Casimir inequalities for a spin-(½, 1, ½) Heisenberg strip with three sites, one square and one pendant spin per cell

Each cell n ∈ ℤ has spins aₙ, bₙ and cₙ of lengths ½, 1 and ½ (ħ = 1), and

H = Σₙ [aₙ·bₙ + aₙ·cₙ + cₙ·aₙ₊₂ + aₙ·aₙ₊₁].

Bound the ground-state energy per cell, e, in exact rationals by adding angular momenta.

Bounds and percentage ranges are rounded outwards (lower ends down, upper ends up), but a fraction's decimal after ≈ is rounded to the nearest. The gap and percentages come from the printed bounds.

Averaged over n, let x = ⟨aₙ·bₙ⟩, y = ⟨aₙ·cₙ + cₙ·aₙ₊₂⟩/2 and z = ⟨aₙ·aₙ₊₁⟩, so that e = x + 2y + z. A block here is two groups of spins, with one coupling inside each and one between them. The pairs in a group of total length A add up to [A(A + 1) − Σs(s + 1)]/2, and groups of lengths A ≥ B have a scalar product in [−B(A + 1), AB]. A block's lowest level, averaged over its images under the lattice's symmetries, is a linear inequality on the means, and a linear program combines these.

Single bonds give x ≥ −1, y ≥ −3/4 and z ≥ −3/4, so e ≥ −1 − 3/2 − 3/4 = −13/4 = −3.25.

Blocks of three spins:
- a₁·(b₁ + a₂) ≥ −½×(3/2 + 1), so x + z ≥ −5/4 (the last optimum had −7/4).
- c₁·(a₁ + a₃) ≥ −½×(1 + 1), so y ≥ −1/2 (was −3/4).
Then e = (x + z) + 2y ≥ −5/4 − 1 = −9/4 = −2.25. An optimal point is x = −3/4, y = −1/2, z = −1/2.

Blocks of four spins:
- a₃·(c₁ + b₃ + c₃) ≥ −½×(2 + 1), so x + 2y ≥ −3/2 (was −7/4).
- a₂·(a₁ + b₂ + a₃) ≥ −½×(2 + 1), so x + 2z ≥ −3/2 (was −7/4).
- a₃·(c₁ + a₂ + c₃) ≥ −½×(3/2 + 1), so 2y + z ≥ −5/4 (was −3/2).
Then e = (2/3)(x + 2y) + (1/3)(x + 2z) + (1/3)(2y + z) ≥ −1 − 1/2 − 5/12 = −23/12 ≈ −1.9167. An optimal point is x = −2/3, y = −5/12, z = −5/12.

Blocks of five spins:
- a₃·(c₁ + a₂ + b₃ + c₃) ≥ −½×(5/2 + 1), so x + 2y + z ≥ −7/4 (was −23/12).
Then e = (x + 2y + z) ≥ −7/4 = −1.75. An optimal point is x = −5/8, y = −3/8, z = −3/8. Such blocks of six gain nothing in x, y and z alone.

All two-group blocks of up to six among nine consecutive spins (ordered a₁, b₁, c₁, a₂, …), with 18 unknowns, stay at −7/4.

From above, take products of blocks in which two groups at full length are coupled to their least total spin. The projection theorem gives the moments, and a bond between blocks has their product. Periods of 1, 2 and 3 cells were searched.
- Single spins, repeated every two cells: point a₁, b₂, c₂ up and b₁, c₁, a₂ down. Then x = −1/2, y = −1/4 and z = −1/4, so e ≤ −5/4 = −1.25.
- Pairs: nothing lower was found.
- Up to five spins, repeated every two cells: couple b₁ + c₁ (spin 3/2) with a₁ to total spin 1, pointing up, so that ⟨a₁·b₁⟩ = −5/6, ⟨a₁·c₁⟩ = −5/12, ⟨bᶻ₁⟩ = 5/6, ⟨cᶻ₁⟩ = 5/12 and ⟨aᶻ₁⟩ = −1/4; likewise b₂ + c₂ with a₂, pointing down. Then x = −5/6, y = (−2×5/12 − 2×5/48)/4 = −25/96 and z = −1/16, so e ≤ −17/12 ≈ −1.4167.

Numerically, locally translation-invariant density matrices on 9 spins certify e ≥ −1.680 (0.8 s for the best cluster tried), and a matrix-product state of bond dimension 32 certifies e ≤ −1.644 (2 s). The gap between the rational bounds −7/4 and −17/12 is 0.333, about 20% of |e| ≈ 1.644. By the numerical bounds, the rational lower bound's own error is 21 to 32% of that gap.

The matrix-product state has x = −0.745, y = −0.331 and z = −0.238 (uncertified).

With coupling J on the z bonds, e = x + 2y + Jz. Other blocks then matter too:
- a₃·(c₁ + a₂ + b₃ + c₃ + a₄) ≥ −½×(3 + 1), so x + 2y + 2z ≥ −2.
- a₂·(a₁ + c₂ + a₃) ≥ −½×(3/2 + 1), so y + 2z ≥ −5/4.

J | optimal x, y, z | e ≥
0 to 2 | −1, −1/4, −1/4 | −3/2 − (1/4)J
2 to 4 | −1/2, −1/4, −1/2 | −1 − (1/2)J